# Completing a square for each off-diagonal term: 5 electrons in 5 orbitals of V(NH)Cl⁻

V(NH)Cl⁻, linear at the metal. It lies along z. Bond lengths in Å: V–N 1.70. We keep 5 electrons in 5 localized ROHF/def2-SVP orbitals of the quartet, and freeze the other 44. Filled in the mean field: 1 = πx(V–N). Half filled: 2 = sd(V), 3 = dxy(V), 4 = dx²−y²(V). Empty: 5 = πx*(V–N). Only the repulsion integrals that round to at least 30 millihartree in size are kept, and the mean field of the others is included in h.

H = Σ h_pq E_pq + ½ Σ (pq|rs) (E_pq E_rs − δ_qr E_ps), where E_pq = a†_p↑ a_q↑ + a†_p↓ a_q↓. It is defined by these rounded integrals, in units of 5 millihartree, with h_pq = h_qp and (pq|rs) = (qp|rs) = (rs|pq). Any others are zero.
h11 = −312, h22 = −332, h33 = −403, h44 = −403, h55 = −375, h15 = −40
(11|11) = 107, (11|22) = 58, (11|33) = 64, (11|44) = 64, (11|55) = 75, (22|22) = 85, (22|33) = 101, (22|44) = 101, (22|55) = 96, (33|33) = 145, (33|44) = 138, (33|55) = 123, (44|44) = 145, (44|55) = 123, (55|55) = 125
(15|15) = 15
(11|15) = −16, (22|15) = 14, (33|15) = 21, (44|15) = 21, (55|15) = 16

Proved bounds are rounded outwards, the gaps between them come from the printed numbers, and a number after “at most” is rounded up. Means, estimates and other approximate numbers below are rounded one at a time, so a list of them can miss its exact total in the last digit, and one that shows as zero may just be small. The bounds and gains that are used to compare choices come from unrounded coefficients, so a proof with rounded ones can differ from them. Choices that are combined are tuned again together, so their gains do not simply add.

The aim is to bound the lowest energy E with four up and one down electron from below, by using the Cauchy–Schwarz inequality to trade every term that moves electrons for terms that only count them.

## A trial state

H is small enough to diagonalize numerically, so we use the ground state and its energy to choose a short trial state, allowing up to nine configurations and 30 determinants in all. For an upper bound, mix these configurations, where |2↑↑↑0⟩ means a†_1↑ a†_1↓ a†_2↑ a†_3↑ a†_4↑ acting on the vacuum, and so on:
φ1 = |2↑↑↑0⟩
φ2 = |0↑↑↑2⟩
φ3 = |↑↑↑↑↓⟩ − |↓↑↑↑↑⟩
The determinant |2↑↑↑0⟩ has the energy −2·312 − 332 − 403 − 403 + 107 + 2·58 + 2·64 + 2·64 + 101 + 101 + 138 = −943. By the Slater–Condon rules, the lower triangle of ⟨φi|H + 943|φj⟩ is
φ1: 0
φ2: 15, 204
φ3: 0, −64, 152
Take ψ = 50 φ1 − 4 φ2 − 2 φ3. Then ⟨ψ|H + 943|ψ⟩ = −3152 and ⟨ψ|ψ⟩ = 2524, so E ≤ −943 − 3152/2524 ≤ −944.24.

## The terms to pay for

Write a1 = a_1↑ and b1 = a_1↓, x1 = a1†a1 and y1 = b1†b1 for their occupations, x1′ = 1 − x1, and so on. Let D be the part of H that is diagonal in these occupations. Measured from −943, D has the values
|2↑↑↑0⟩ 0, |2↑↑0↑⟩ 15, |2↑0↑↑⟩ 15, |20↑↑↑⟩ 20, |↑2↑0↑⟩ 31, |↑20↑↑⟩ 31, |↑2↑↑0⟩ 32, |↑↓↑↑↑⟩ 46, |↑↑↓↑↑⟩ 46, |↑↑↑↓↑⟩ 46, |↑↑20↑⟩ 53, |↑↑02↑⟩ 53, |↓↑↑↑↑⟩ 61, |↑↑↑↑↓⟩ 61, |↑↑2↑0⟩ 64, |↑↑↑20⟩ 64, |↑↑↑02⟩ 67, |↑↑0↑2⟩ 67, |↑02↑↑⟩ 89, |↑0↑2↑⟩ 89, |↑0↑↑2⟩ 93, |02↑↑↑⟩ 163, |0↑↑↑2⟩ 204, |0↑2↑↑⟩ 216, |0↑↑2↑⟩ 216

The amplitude of a single hop can depend on the other occupations. Wherever the hop can act, we can rewrite it by using x + x′ = 1 and the fixed numbers of electrons: the x′ add up to 1 and the y add up to 1. We choose the form whose pieces will be cheapest, which usually means factors that are rarely 1 in ψ:
a5†a1: −40 − 16 y1 + 14 x2 + 14 y2 + 21 x3 + 21 y3 + 21 x4 + 21 y4 + 16 y5 becomes 30 y2 + 37 y3 + 37 y4 + 32 y5
b5†b1: −40 − 16 x1 + 14 x2 + 14 y2 + 21 x3 + 21 y3 + 21 x4 + 21 y4 + 16 x5 becomes 32 x1′ + 2 x2′ − 5 x3′ − 5 x4′

The rest of H is then Σ t (X + X†), with these terms.

| term | X | t | 2t ⟨X⟩ in ψ |
| --- | --- | --- | --- |
| 1 | a1†b5†b1a5 | 15 | 0.05 |
| 2 | a5†b5†b1a1 | 15 | −2.38 |
| 3 | y2a5†a1 | 30 | 0.00 |
| 4 | y3a5†a1 | 37 | 0.00 |
| 5 | y4a5†a1 | 37 | 0.00 |
| 6 | y5a5†a1 | 32 | −0.20 |
| 7 | x1′b5†b1 | 32 | −0.20 |
| 8 | x2′b5†b1 | 2 | 0.00 |
| 9 | x3′b5†b1 | −5 | 0.00 |
| 10 | x4′b5†b1 | −5 | 0.00 |

## Choosing how to factor each term

If X = ±A†B, and α and β are positive with αβ ≥ t², then
α A†A + β B†B + t (X + X†) = (αA ± tB)†(αA ± tB)/α + (β − t²/α) B†B ≥ 0.
So the term can be traded for −α A†A − β B†B, which is diagonal. In a state where these two have the means p and q, the best ratio is α/β = q/p, and the trade costs 2|t| √(pq). We want the factoring with the smallest pq, among those with at most two fermion operators in each factor. To estimate p and q, use ψ, adding 0.001 to the probability of every determinant, without normalizing again, so that none is free.

Term 1, a1†b5†b1a5:
(b5a1)†(b1a5): ⟨x1y5⟩ ≈ 0.0056 and ⟨x5y1⟩ ≈ 0.0056, which costs about 0.17
−(b1†a1)†(b5†a5): ⟨x1y1′⟩ ≈ 0.0176 and ⟨x5y5′⟩ ≈ 0.0176, which costs about 0.53
(a5†a1)†(b5†b1): ⟨x1x5′⟩ ≈ 0.997 and ⟨y1y5′⟩ ≈ 0.997, which costs about 29.91
(b1†b5)†(a1†a5): ⟨y1′y5⟩ ≈ 0.013 and ⟨x1′x5⟩ ≈ 0.013, which costs about 0.39
−(a5†b5)†(a1†b1): ⟨x5′y5⟩ ≈ 0.0026 and ⟨x1′y1⟩ ≈ 0.0026, which costs about 0.08
(a5†b1†)†(a1†b5†): ⟨x5′y1′⟩ ≈ 0.0056 and ⟨x1′y5′⟩ ≈ 0.0056, which costs about 0.17
Take −(a5†b5)†(a1†b1).

Term 2, a5†b5†b1a1:
(b5a5)†(b1a1): ⟨x5y5⟩ ≈ 0.0103 and ⟨x1y1⟩ ≈ 0.9945, which costs about 3.04
−(b1†a5)†(b5†a1): ⟨x5y1′⟩ ≈ 0.02234 and ⟨x1y5′⟩ ≈ 1.00649, which costs about 4.50
(a1†a5)†(b5†b1): ⟨x1′x5⟩ ≈ 0.01292 and ⟨y1y5′⟩ ≈ 0.99708, which costs about 3.41
(b1†b5)†(a5†a1): ⟨y1′y5⟩ ≈ 0.01292 and ⟨x1x5′⟩ ≈ 0.99708, which costs about 3.41
−(a1†b5)†(a5†b1): ⟨x1′y5⟩ ≈ 0.00734 and ⟨x5′y1⟩ ≈ 0.99149, which costs about 2.56
(a1†b1†)†(a5†b5†): ⟨x1′y1′⟩ ≈ 0.0103 and ⟨x5′y5′⟩ ≈ 0.9945, which costs about 3.04
Take −(a1†b5)†(a5†b1).

Term 4, y3a5†a1:
(b3a5)†(b3a1): ⟨x5y3⟩ ≈ 0.004 and ⟨x1y3⟩ ≈ 0.004, which costs about 0.30
−(a1†b3)†(a5†b3): ⟨x1′y3⟩ ≈ 0.001 and ⟨x5′y3⟩ ≈ 0.001, which costs about 0.07
(y3)†(a5†a1): ⟨y3⟩ ≈ 0.005 and ⟨x1x5′⟩ ≈ 0.997, which costs about 5.22
(a1†a5)†(y3): ⟨x1′x5⟩ ≈ 0.0129 and ⟨y3⟩ ≈ 0.0050, which costs about 0.59
Take −(a1†b3)†(a5†b3).

Term 6, y5a5†a1:
(b5a5)†(b5a1): ⟨x5y5⟩ ≈ 0.0103 and ⟨x1y5⟩ ≈ 0.0056, which costs about 0.49
−(a1†b5)†(a5†b5): ⟨x1′y5⟩ ≈ 0.0073 and ⟨x5′y5⟩ ≈ 0.0026, which costs about 0.28
(y5)†(a5†a1): ⟨y5⟩ ≈ 0.012924 and ⟨x1x5′⟩ ≈ 0.997076, which costs about 7.27
(a1†a5)†(y5): ⟨x1′x5⟩ ≈ 0.013 and ⟨y5⟩ ≈ 0.013, which costs about 0.83
Take −(a1†b5)†(a5†b5).

## Balancing the squares

Factor the other terms by the same rule. The bound will be the lowest value of what is left of D, so no determinant may be lowered too far. Each proof is tuned with a small margin for rounding and a slight preference for small α and β, which can lower its bound a little. With the ratios that suit ψ, |0↑↑↑2⟩ would be left at about −8.3. Shifting the ratios numerically, to make the lowest value as high as possible, gives these.

| term | t | X | α A†A | β B†B | slack in ψ |
| --- | --- | --- | --- | --- | --- |
| 1 | 15 | −(a5†b5)†(a1†b1) | 15 x5′y5 | 15 x1′y1 | 0.10 |
| 2 | 15 | −(a1†b5)†(a5†b1) | 161 x1′y5 | 1.4 x5′y1 | 0.03 |
| 3 | 30 | −(a1†b2)†(a5†b2) | 30 x1′y2 | 30 x5′y2 | 0.00 |
| 4 | 37 | −(a1†b3)†(a5†b3) | 37 x1′y3 | 37 x5′y3 | 0.00 |
| 5 | 37 | −(a1†b4)†(a5†b4) | 37 x1′y4 | 37 x5′y4 | 0.00 |
| 6 | 32 | −(a1†b5)†(a5†b5) | 21.7 x1′y5 | 47.2 x5′y5 | 0.01 |
| 7 | 32 | (a1†b5)†(a1†b1) | 21.7 x1′y5 | 47.2 x1′y1 | 0.01 |
| 8 | 2 | (a2†b5)†(a2†b1) | 2 x2′y5 | 2 x2′y1 | 0.00 |
| 9 | −5 | (a3†b5)†(a3†b1) | 5 x3′y5 | 5 x3′y1 | 0.00 |
| 10 | −5 | (a4†b5)†(a4†b1) | 5 x4′y5 | 5 x4′y1 | 0.00 |

What is left of D is
|2↑↑↑0⟩ −1.4, |2↑↑0↑⟩ 10, |2↑0↑↑⟩ 10, |20↑↑↑⟩ 18, |↑2↑0↑⟩ 31, |↑20↑↑⟩ 31, |↑2↑↑0⟩ 2, |↑↓↑↑↑⟩ 46, |↑↑↓↑↑⟩ 46, |↑↑↑↓↑⟩ 46, |↑↑20↑⟩ 53, |↑↑02↑⟩ 53, |↓↑↑↑↑⟩ −1.2, |↑↑↑↑↓⟩ −1.2, |↑↑2↑0⟩ 27, |↑↑↑20⟩ 27, |↑↑↑02⟩ 62, |↑↑0↑2⟩ 62, |↑02↑↑⟩ 89, |↑0↑2↑⟩ 89, |↑0↑↑2⟩ 91, |02↑↑↑⟩ 133, |0↑↑↑2⟩ −0.4, |0↑2↑↑⟩ 179, |0↑↑2↑⟩ 179
Its lowest value gives E ≥ −943 − 1.4 = −944.4. That is at most 0.16 below the upper bound. The slacks in the table account for 0.15, and determinants that are left above the lowest for 0.01.

## Looking for better squares

No ratios can do much better with these squares, because they can't rule out a mixture of determinants with about these probabilities, in which the terms lower the energy by as much as the squares allow:
|2↑↑↑0⟩ 0.984, |↓↑↑↑↑⟩ 0.0038, |↑↑↑↑↓⟩ 0.0038, |0↑↑↑2⟩ 0.0084
These are rounded, and any under 0.000001 are left out, so they may not add up to exactly 1.

A new square can help only if it rules that mixture out.
- Another factoring can help only if its pq is smaller for the mixture.
- Putting 1 = a†a + aa† between A† and B, for any spin orbital, gives factors with one more fermion operator, which lower fewer determinants.
- A square of two products lets its term lower the energy, whatever its sign in ψ. If the term doesn't really lower the energy, add a third product that cancels the other two on ψ. Its cross terms change other terms' coefficients.

For each term, we scan all the other factorings, and all the ways to insert 1 just once in its present factoring, to find which cost least for the mixture. We also scan the terms' factors for a third product that cancels well. The candidates are the most promising few of each kind, judged by their costs and by the terms' signs in ψ.

With the best unrounded ratios, the squares so far give about −944.39. Here are the candidates that the scan picks, with costs from the unrounded probabilities, and each with the rise from that when all the ratios are balanced again (computed, not proved).
1. Factor some of term 1 as (b5a1)†(b1a5). Its cost for the mixture goes from 0.12 to 0.12. Rise: 0.00.
2. Square a5†b5 − a1†b1 − a1†b5 for term 1. That term's full cost for the mixture is 0.12, and it contributes 0.05 in ψ. Rise: 0.13.
3. Factor some of term 2 as (b5a5)†(b1a1). Its cost for the mixture goes from 2.73 to 2.73. Rise: 0.00.
4. Square a1†b5 − a5†b5 + a1†b1 for term 6. That term's full cost for the mixture is 0.36, and it contributes −0.20 in ψ. Rise: 0.13.
5. Square a1†b5 + a1†b1 − a5†b5 for term 7. That term's full cost for the mixture is 0.36, and it contributes −0.20 in ψ. Rise: 0.13.
We add them in turn, largest rise first, and keep up to four that each gain more than 0.03 plus 6% of the gap to the upper bound, both alone and on top of those already kept. If together they close less than 15% of that gap, we keep none.
Take candidate 2, for a bound of about −944.26.

We scan again, and try four candidates, but none raises the bound by as much as 0.01 (computed, not proved).

## The improved proof

With |A|² = A†A, subtract
15|a5†b5 − a1†b1 − a1†b5|², which takes 15 x5′y5 + 15 x1′y1 + 15 x1′y5 from D
That leaves t = 0 for term 1, t = 17 for term 6 and t = 17 for term 7.

| term | t | X | α A†A | β B†B | slack in ψ |
| --- | --- | --- | --- | --- | --- |
| 2 | 15 | −(a1†b5)†(a5†b1) | 177 x1′y5 | 1.28 x5′y1 | 0.01 |
| 3 | 30 | −(a1†b2)†(a5†b2) | 30 x1′y2 | 30 x5′y2 | 0.00 |
| 4 | 37 | −(a1†b3)†(a5†b3) | 37 x1′y3 | 37 x5′y3 | 0.00 |
| 5 | 37 | −(a1†b4)†(a5†b4) | 37 x1′y4 | 37 x5′y4 | 0.00 |
| 6 | 17 | −(a1†b5)†(a5†b5) | 6.15 x1′y5 | 47 x5′y5 | 0.01 |
| 7 | 17 | (a1†b5)†(a1†b1) | 6.15 x1′y5 | 47 x1′y1 | 0.01 |
| 8 | 2 | (a2†b5)†(a2†b1) | 2 x2′y5 | 2 x2′y1 | 0.00 |
| 9 | −5 | (a3†b5)†(a3†b1) | 5 x3′y5 | 5 x3′y1 | 0.00 |
| 10 | −5 | (a4†b5)†(a4†b1) | 5 x4′y5 | 5 x4′y1 | 0.00 |

What is left of D is
|2↑↑↑0⟩ −1.28, |2↑↑0↑⟩ 10, |2↑0↑↑⟩ 10, |20↑↑↑⟩ 18, |↑2↑0↑⟩ 31, |↑20↑↑⟩ 31, |↑2↑↑0⟩ 2, |↑↓↑↑↑⟩ 46, |↑↑↓↑↑⟩ 46, |↑↑↑↓↑⟩ 46, |↑↑20↑⟩ 53, |↑↑02↑⟩ 53, |↓↑↑↑↑⟩ −1, |↑↑↑↑↓⟩ −1, |↑↑2↑0⟩ 27, |↑↑↑20⟩ 27, |↑↑↑02⟩ 62, |↑↑0↑2⟩ 62, |↑02↑↑⟩ 89, |↑0↑2↑⟩ 89, |↑0↑↑2⟩ 91, |02↑↑↑⟩ 133, |0↑↑↑2⟩ −0.3, |0↑2↑↑⟩ 179, |0↑↑2↑⟩ 179
Its lowest value gives E ≥ −943 − 1.28 = −944.28. That is at most 0.04 below the upper bound. The slacks in the table account for 0.03, the squares of three products for 0.00, and determinants that are left above the lowest for 0.01.

## Result

So −944.28 ≤ E ≤ −944.24 is proved for this Hamiltonian. The window is 0.04 wide (about 0.20 millihartree), against the 1.24 by which the upper bound lies below the lowest determinant. Diagonalizing in floating point gives E ≈ −944.26, which isn't part of the proof.

# The same method for one O–H σ bond and one lone pair of Cu(OH)₂⁻

Cu(OH)₂⁻, bent to 120°. Bond lengths in Å: O4–H5 0.96. We keep 4 electrons in 3 localized RHF/def2-SVP orbitals, and freeze the other 44. Filled in the mean field: 1 = σ(O4–H5), 2 = p(O4). Empty: 3 = σ*(O4–H5).

H = Σ h_pq E_pq + ½ Σ (pq|rs) (E_pq E_rs − δ_qr E_ps), where E_pq = a†_p↑ a_q↑ + a†_p↓ a_q↓. It is defined by these rounded integrals, in units of 10 millihartree, with h_pq = h_qp and (pq|rs) = (qp|rs) = (rs|pq). Any others are zero.
h11 = −262, h22 = −207, h33 = −147, h12 = 1, h13 = −39
(11|11) = 82, (11|22) = 61, (11|33) = 71, (22|22) = 72, (22|33) = 56, (33|33) = 69
(12|12) = 5, (13|13) = 18, (23|23) = 3
(11|13) = 9, (22|13) = 16, (33|13) = 5
(12|23) = 3

The aim is to bound the lowest energy E with two up and two down electrons from below, by using the Cauchy–Schwarz inequality to trade every term that moves electrons for terms that only count them.

## A trial state

H is small enough to diagonalize numerically, so we use the ground state and its energy to choose a short trial state, allowing up to nine configurations and 30 determinants in all. For an upper bound, mix these configurations, where |220⟩ means a†_1↑ a†_1↓ a†_2↑ a†_2↓ acting on the vacuum, and so on:
φ1 = |220⟩
φ2 = |022⟩
φ3 = |202⟩
The determinant |220⟩ has the energy −2·262 − 2·207 + 82 + 72 + 4·61 − 2·5 = −550. By the Slater–Condon rules, the lower triangle of ⟨φi|H + 550|φj⟩ is
φ1: 0
φ2: 18, 201
φ3: 3, 5, 131
Take ψ = 100 φ1 − 9 φ2 − 2 φ3. Then ⟨ψ|H + 550|ψ⟩ = −16615 and ⟨ψ|ψ⟩ = 10085, so E ≤ −550 − 16615/10085 ≤ −551.64.

## The terms to pay for

The ground state can be taken even or odd under reversing all spins. Then a term and its mirror image have the same mean, so we add their coefficients, and we average over each determinant and its mirror image. Measured from −550, D has the values
|220⟩ 0, |2↑↓⟩ 51, |↑2↓⟩ 96, |202⟩ 131, |↑↓2⟩ 150, |022⟩ 201

The amplitude of a single hop can depend on the other occupations. Wherever the hop can act, we can rewrite it by using x + x′ = 1 and the fixed numbers of electrons: the x′ add up to 1 and the y′ add up to 1. We choose the form whose pieces will be cheapest, which usually means factors that are rarely 1 in ψ:
a2†a1: 2 becomes 2 y1′ + 2 y2′ + 2 y3′
a3†a1: −78 + 18 y1 + 26 x2 + 32 y2 + 10 y3 becomes −10 y1′ − 24 y2′ − 2 y3′

The rest of H is then Σ t (X + X†), with these terms.

| term | X | t | 2t ⟨X⟩ in ψ |
| --- | --- | --- | --- |
| 1 | a1†b2†b1a2 | 5 | 0.00 |
| 2 | a1†b3†b2a2 | 6 | 0.00 |
| 3 | a1†b3†b1a3 | 18 | 0.00 |
| 4 | a2†b2†b1a1 | 5 | 0.02 |
| 5 | a2†b3†b2a1 | 6 | 0.00 |
| 6 | a2†b3†b2a3 | 3 | 0.00 |
| 7 | a3†b3†b1a1 | 18 | −3.21 |
| 8 | a3†b3†b2a2 | 3 | −0.12 |
| 9 | y1′a2†a1 | 2 | 0.00 |
| 10 | y2′a2†a1 | 2 | 0.00 |
| 11 | y3′a2†a1 | 2 | 0.00 |
| 12 | y1′a3†a1 | −10 | 0.00 |
| 13 | y2′a3†a1 | −24 | 0.00 |
| 14 | y3′a3†a1 | −2 | 0.00 |

## Choosing how to factor each term

Term 2, a1†b3†b2a2:
(b3a1)†(b2a2): ⟨x1y3⟩ ≈ 0.0044 and ⟨x2y2⟩ ≈ 1.0036, which costs about 0.80
−(b2†a1)†(b3†a2): ⟨x1y2′⟩ ≈ 0.0024 and ⟨x2y3′⟩ ≈ 0.9936, which costs about 0.59
(a2†a1)†(b3†b2): ⟨x1x2′⟩ ≈ 0.0034 and ⟨y2y3′⟩ ≈ 0.9946, which costs about 0.70
(b2†b3)†(a1†a2): ⟨y2′y3⟩ ≈ 0.003 and ⟨x1′x2⟩ ≈ 0.011, which costs about 0.07
−(a2†b3)†(a1†b2): ⟨x2′y3⟩ ≈ 0.0024 and ⟨x1′y2⟩ ≈ 0.0100, which costs about 0.06
(a2†b2†)†(a1†b3†): ⟨x2′y2′⟩ ≈ 0.001 and ⟨x1′y3′⟩ ≈ 0.001, which costs about 0.01
Take (a2†b2†)†(a1†b3†).

Term 7, a3†b3†b1a1:
(b3a3)†(b1a1): ⟨x3y3⟩ ≈ 0.01243 and ⟨x1y1⟩ ≈ 0.99597, which costs about 4.01
−(b1†a3)†(b3†a1): ⟨x3y1′⟩ ≈ 0.010 and ⟨x1y3′⟩ ≈ 0.994, which costs about 3.59
(a1†a3)†(b3†b1): ⟨x1′x3⟩ ≈ 0.011 and ⟨y1y3′⟩ ≈ 0.995, which costs about 3.77
(b1†b3)†(a3†a1): ⟨y1′y3⟩ ≈ 0.011 and ⟨x1x3′⟩ ≈ 0.995, which costs about 3.77
−(a1†b3)†(a3†b1): ⟨x1′y3⟩ ≈ 0.010 and ⟨x3′y1⟩ ≈ 0.994, which costs about 3.59
(a1†b1†)†(a3†b3†): ⟨x1′y1′⟩ ≈ 0.00903 and ⟨x3′y3′⟩ ≈ 0.99257, which costs about 3.41
Take (a1†b1†)†(a3†b3†).

Term 12, y1′a3†a1:
(b1†a3)†(b1†a1): ⟨x3y1′⟩ ≈ 0.010 and ⟨x1y1′⟩ ≈ 0.002, which costs about 0.09
−(a1†b1†)†(a3†b1†): ⟨x1′y1′⟩ ≈ 0.009 and ⟨x3′y1′⟩ ≈ 0.001, which costs about 0.06
(y1′)†(a3†a1): ⟨y1′⟩ ≈ 0.011 and ⟨x1x3′⟩ ≈ 0.995, which costs about 2.09
(a1†a3)†(y1′): ⟨x1′x3⟩ ≈ 0.011 and ⟨y1′⟩ ≈ 0.011, which costs about 0.22
Take −(a1†b1†)†(a3†b1†).

Term 13, y2′a3†a1:
(b2†a3)†(b2†a1): ⟨x3y2′⟩ ≈ 0.0024 and ⟨x1y2′⟩ ≈ 0.0024, which costs about 0.12
−(a1†b2†)†(a3†b2†): ⟨x1′y2′⟩ ≈ 0.001 and ⟨x3′y2′⟩ ≈ 0.001, which costs about 0.05
(y2′)†(a3†a1): ⟨y2′⟩ ≈ 0.0034 and ⟨x1x3′⟩ ≈ 0.9946, which costs about 2.79
(a1†a3)†(y2′): ⟨x1′x3⟩ ≈ 0.0110 and ⟨y2′⟩ ≈ 0.0034, which costs about 0.29
Take −(a1†b2†)†(a3†b2†).

## Balancing the squares

Factor the other terms by the same rule. With the ratios that suit ψ, |220⟩ would be left at about −1.9. Shifting the ratios numerically, to make the lowest value as high as possible, gives these.

| term | t | X | α A†A | β B†B | slack in ψ |
| --- | --- | --- | --- | --- | --- |
| 1 | 5 | (a2†b1†)†(a1†b2†) | 5 x2′y1′ | 5 x1′y2′ | 0.00 |
| 2 | 6 | (a2†b2†)†(a1†b3†) | 4.31 x2′y2′ | 8.37 x1′y3′ | 0.00 |
| 3 | 18 | (a3†b1†)†(a1†b3†) | 18 x3′y1′ | 18 x1′y3′ | 0.00 |
| 4 | 5 | (a1†b1†)†(a2†b2†) | 1.5 x1′y1′ | 16.7 x2′y2′ | 0.04 |
| 5 | 6 | (a1†b2†)†(a2†b3†) | 6 x1′y2′ | 6 x2′y3′ | 0.00 |
| 6 | 3 | (a3†b2†)†(a2†b3†) | 3 x3′y2′ | 3 x2′y3′ | 0.00 |
| 7 | 18 | (a1†b1†)†(a3†b3†) | 198 x1′y1′ | 1.64 x3′y3′ | 0.00 |
| 8 | 3 | (a2†b2†)†(a3†b3†) | 110 x2′y2′ | 0.09 x3′y3′ | 0.01 |
| 9 | 2 | −(a1†b1†)†(a2†b1†) | 0.23 x1′y1′ | 18 x2′y1′ | 0.00 |
| 10 | 2 | −(a1†b2†)†(a2†b2†) | 5.4 x1′y2′ | 0.75 x2′y2′ | 0.00 |
| 11 | 2 | −(a1†b3†)†(a2†b3†) | 1.04 x1′y3′ | 3.87 x2′y3′ | 0.00 |
| 12 | −10 | −(a1†b1†)†(a3†b1†) | 2.15 x1′y1′ | 46.6 x3′y1′ | 0.02 |
| 13 | −24 | −(a1†b2†)†(a3†b2†) | 24 x1′y2′ | 24 x3′y2′ | 0.00 |
| 14 | −2 | −(a1†b3†)†(a3†b3†) | 102 x1′y3′ | 0.04 x3′y3′ | 0.04 |

What is left of D is
|220⟩ −1.77, |2↑↓⟩ 31.065, |↑2↓⟩ −1.005, |202⟩ −0.76, |↑↓2⟩ 118.3, |022⟩ −0.88
Its lowest value gives E ≥ −550 − 1.77 = −551.77. That is at most 0.13 below the upper bound. The slacks in the table account for 0.11, and determinants that are left above the lowest for 0.01. Rounding accounts for the remaining 0.01.

## Looking for better squares

No ratios can do much better with these squares, because they can't rule out a mixture of determinants with about these probabilities, each including its mirror image, in which the terms lower the energy by as much as the squares allow:
|220⟩ 0.990, |↑2↓⟩ 0.00073, |202⟩ 0.00072, |↑↓2⟩ 0.0000015, |022⟩ 0.0081
These are rounded, and any under 0.000001 are left out, so they may not add up to exactly 1.

With the best unrounded ratios, the squares so far give about −551.75. Here are the candidates that the scan picks, with costs from the unrounded probabilities, and each with the rise from that when all the ratios are balanced again (computed, not proved).
1. Square a2†b2† + a1†b3† − 0.22 a1†b1† for term 2. That term's full cost for the mixture is 0.01, and it contributes 0.00 in ψ. Rise: 0.00.
2. Factor some of term 3 as −(b1†a1)†(b3†a3). Its cost for the mixture goes from 0.01 to 0.01. Rise: 0.00.
3. Square a1†b1† + a2†b2† + 0.11 a3†b3† for term 4. That term's full cost for the mixture is 0.02, and it contributes 0.02 in ψ. Rise: 0.05.
4. Factor some of term 10 as (b2†a2)†(b2†a1). Its cost for the mixture goes from 0.00 to 0.00. Rise: 0.00.
5. Square a1†b1† + a3†b1† + 0.09 a3†b3† for term 12. That term's full cost for the mixture is 0.03, and it contributes 0.00 in ψ. Rise: 0.05.
Take candidates 3 and 5, for a bound of about −551.66.

We scan again, and try four candidates, but none raises the bound by as much as 0.01 (computed, not proved).

## The improved proof

With |A|² = A†A, subtract
22.2|a1†b1† + a3†b1† + 0.09 a3†b3†|², which takes 22.2 x1′y1′ + 22.2 x3′y1′ + 0.17982 x3′y3′ from D
27.3|a1†b1† + a2†b2† + 0.11 a3†b3†|², which takes 27.3 x1′y1′ + 27.3 x2′y2′ + 0.33033 x3′y3′ from D
That leaves t = −22.3 for term 4, t = 12.999 for term 7, t = −0.003 for term 8, t = 12.2 for term 12 and t = −0.002 for term 14.

| term | t | X | α A†A | β B†B | slack in ψ |
| --- | --- | --- | --- | --- | --- |
| 1 | 5 | (a2†b1†)†(a1†b2†) | 5 x2′y1′ | 5 x1′y2′ | 0.00 |
| 2 | 6 | (a2†b2†)†(a1†b3†) | 3.08 x2′y2′ | 11.7 x1′y3′ | 0.00 |
| 3 | 18 | (a3†b1†)†(a1†b3†) | 18 x3′y1′ | 18 x1′y3′ | 0.00 |
| 4 | −22.3 | (a1†b1†)†(a2†b2†) | 4.98 x1′y1′ | 100 x2′y2′ | 0.00 |
| 5 | 6 | (a1†b2†)†(a2†b3†) | 6 x1′y2′ | 6 x2′y3′ | 0.00 |
| 6 | 3 | (a3†b2†)†(a2†b3†) | 3 x3′y2′ | 3 x2′y3′ | 0.00 |
| 7 | 12.999 | (a1†b1†)†(a3†b3†) | 146 x1′y1′ | 1.16 x3′y3′ | 0.00 |
| 8 | −0.003 | (a2†b2†)†(a3†b3†) | 0.15 x2′y2′ | 0.01 x3′y3′ | 0.01 |
| 9 | 2 | −(a1†b1†)†(a2†b1†) | 0.24 x1′y1′ | 17 x2′y1′ | 0.00 |
| 10 | 2 | −(a1†b2†)†(a2†b2†) | 3.92 x1′y2′ | 1.03 x2′y2′ | 0.00 |
| 11 | 2 | −(a1†b3†)†(a2†b3†) | 2 x1′y3′ | 2 x2′y3′ | 0.00 |
| 12 | 12.2 | −(a1†b1†)†(a3†b1†) | 1.38 x1′y1′ | 108 x3′y1′ | 0.01 |
| 13 | −24 | −(a1†b2†)†(a3†b2†) | 24 x1′y2′ | 24 x3′y2′ | 0.00 |
| 14 | −0.002 | −(a1†b3†)†(a3†b3†) | 0.19 x1′y3′ | 0.01 x3′y3′ | 0.01 |

What is left of D is
|220⟩ −1.69015, |2↑↓⟩ 32, |↑2↓⟩ 5.955, |202⟩ −0.56, |↑↓2⟩ 119.54, |022⟩ −1.1
Its lowest value gives E ≥ −550 − 1.69015 = −551.69015. That is at most 0.06 below the upper bound. The slacks in the table account for 0.03, the squares of three products for 0.00, and determinants that are left above the lowest for 0.01. Rounding accounts for the remaining 0.02.

## Result

So, rounding outwards, −551.70 ≤ E ≤ −551.64 is proved for this Hamiltonian. The window is 0.06 wide (about 0.60 millihartree), against the 1.64 by which the upper bound lies below the lowest determinant. Diagonalizing in floating point gives E ≈ −551.65, which isn't part of the proof.